The dipole moment μ_z of iminoborane from density matrices under an energy cap

Iminoborane, HBNH, is linear, in the order H–B–N–H′ along z. It has B–H = 1.18 Å, B–N = 1.24 Å and N–H′ = 1.00 Å. Ĥ is the Coulomb Hamiltonian of 8 electrons (6 more are frozen) in 9 orbitals: 4σ² 5σ² 1π⁴ of Hartree–Fock (RHF) in cc-pVDZ, and the 5 virtual combinations closest to the STO-3G space. Its rounded integrals define a finite-basis problem, not the continuum one. Energies are in mEh, with totals counted from E(RHF) = −80.300 Eh. The Fock levels are 4σ −730 (57% on N), 5σ −606, 1π −421 (72% on N), 2π 336 (73% on B), 6σ 464 (40% on B), 7σ 627 (39% on H′) and 8σ 1262 (53% on B). Percentages are uncertified weights of orbitals on atoms and, below, of vectors in excitations i → a of the RHF determinant (only the largest are listed).

ψ is the lowest of 1436 ¹A₁ states (in C₂v), and A is the dipole moment μ_z, Σqz over all charges q, about the centre of nuclear charge (in D). Operators are projected on these states. Enclose ⟨A⟩ in ψ by semidefinite programs over the 570 elements of the one- and two-electron density matrices, given the electron number N, the spin S and an upper bound U on the energy. Bounds are rounded outwards. Widths are taken from the printed bounds; other table entries, intermediate steps and diagnostics use unrounded values.

The one-electron matrix of A has the rounded eigenvalues −7.74, −2.92, −2.66 (×2), 1.2, 3.38 (×2), 5.32, 9.61, and the frozen electrons add −3.07. Filling the unrounded ones from either end with 4 pairs gives A₋ = −35.1 ≤ A ≤ A₊ = 40.3. Shell by shell, RHF gives −3.073 (frozen electrons) − 2×2.934 (4σ) + 2×6.872 (5σ) − 4×1.229 (1π) ≈ −0.11. Every state has ⟨O†O⟩ ≥ 0 for O ~ aa (D), a†a† (Q) and a†a (G), and ⟨O†O + OO†⟩ ≥ 0 for aaa (T1) and a†aa (T2). For O ~ a†a that keep its spin and spatial symmetry, the eigenstate ψ also obeys 12 Brillouin equations ⟨[Ĥ, O]⟩ = 0 (B) and, being the lowest, stability, ⟨[O†, [Ĥ, O]]⟩ ≥ 0 (St). So ⟨A⟩ lies between the extremes of A over all density matrices that pass these tests and have ⟨Ĥ⟩ ≤ U; no gap is needed. With U = −93.38, from full CI, verified dual solutions give these intervals, whose widths are in units of 0.550, the distance from RHF's −0.114 to the uncertified true 0.436:
conditions | largest block | seconds | energy ≥ | ⟨A⟩ | width
D and occupations ≤ 2 | 21 | 0.32 | −2645 | [−18.6, 23.6] | 77
DQ | 21 | 0.33 | −1042 | [−12.4, 12.9] | 46
DQG | 33 | 0.72 | −110 | [−1.5, 2.3] | 6.9
DQG + B | 33 | 0.67 | −110 | [−0.2, 1.0] | 2.2
DQG + T1 + T2 | 245 | 24 | −93.81 | [0.14, 0.75] | 1.1
DQG + T1 + T2 + B | 245 | 22 | −93.81 | [0.36, 0.53] | 0.31

B removes 68% of the DQG width. It cannot raise the energy bound, since the relaxed set is closed under orbital rotations. T1 and T2 take the distance from that bound to U from 16.62 to 0.43, for which a square-root law predicts a width of 3.8×√(0.43/16.62) ≈ 0.61; it is 0.61. Keeping occupations between 0 and 2, DQG + B gives [−0.5, 1.3] without D, [−0.3, 1.1] without Q and [−8.9, 11.2] without G.

On states of this N and S, with the squares O†O sorted by O's spin, the DQG certificates read, with rounded multipliers, A + 1.5 ⪰ 0.0579(U − Ĥ) + squares, whose mean in ψ includes 60% from singlet G, 15% from triplet G and 14% from singlet D; and 2.3 − A ⪰ 0.0575(U − Ĥ) + squares, whose mean in ψ includes 63% from singlet G, 17% from triplet G and 12% from singlet D. DQG's extreme one-electron density matrices (uncertified) differ most in:
element | of A | at the minimum | in ψ | at the maximum
5σ–6σ | 2.35 | −0.114 | −0.012 | 0.069
1π–2π | 2.57 | −0.052 | 0.034 | 0.122
4σ–7σ | 1.62 | −0.076 | −0.001 | 0.059
4σ–6σ | 1.57 | −0.038 | −0.001 | 0.052
The minimum has |⟨[Ĥ, O]⟩| = 170 for the rotation of 5σ into 6σ, and a violated doublet T2 condition, led by a†(5σ) a(5σ) a(2π). The maximum has |⟨[Ĥ, O]⟩| = 180 for the rotation of 1π into 2π, and a violated doublet T2 condition, led by a†(2π) a(2π) a(1π).

Looser caps give these intervals, beside the extremes over genuine states under the same cap:
cap U | all ¹A₁ states (uncertified) | DQG | DQG + B | DQG + B + St
none | – | [−35.1, A₊] | [−27.0, 37.1] | [−14.8, 17.6]
0 (RHF) | [−4.1, 4.9] | [−4.5, 5.3] | [−1.3, 2.3] | [−1.3, 2.3]
−87.1 (CISD) | [−0.7, 1.6] | [−1.8, 2.6] | [−0.2, 1.2] | [−0.2, 1.2]
−93.38 (full CI) | [0.398, 0.473] | [−1.5, 2.3] | [−0.2, 1.0] | [−0.2, 1.0]

Under the RHF and CISD caps, DQG + B gives a narrower interval than perfect knowledge of which density matrices belong to states would. With no cap, B and St leave 43% of DQG's interval, and B alone 85%. The RHF value, −0.114, is first excluded by DQG + T1 + T2, and DQG + T1 + T2 + B proves that correlation in this space raises ⟨A⟩ by 0.47 to 0.65 D. ⟨A⟩ is positive, as DQG + T1 + T2 is the first to prove, so that the H end is the negative one; RHF has it wrong.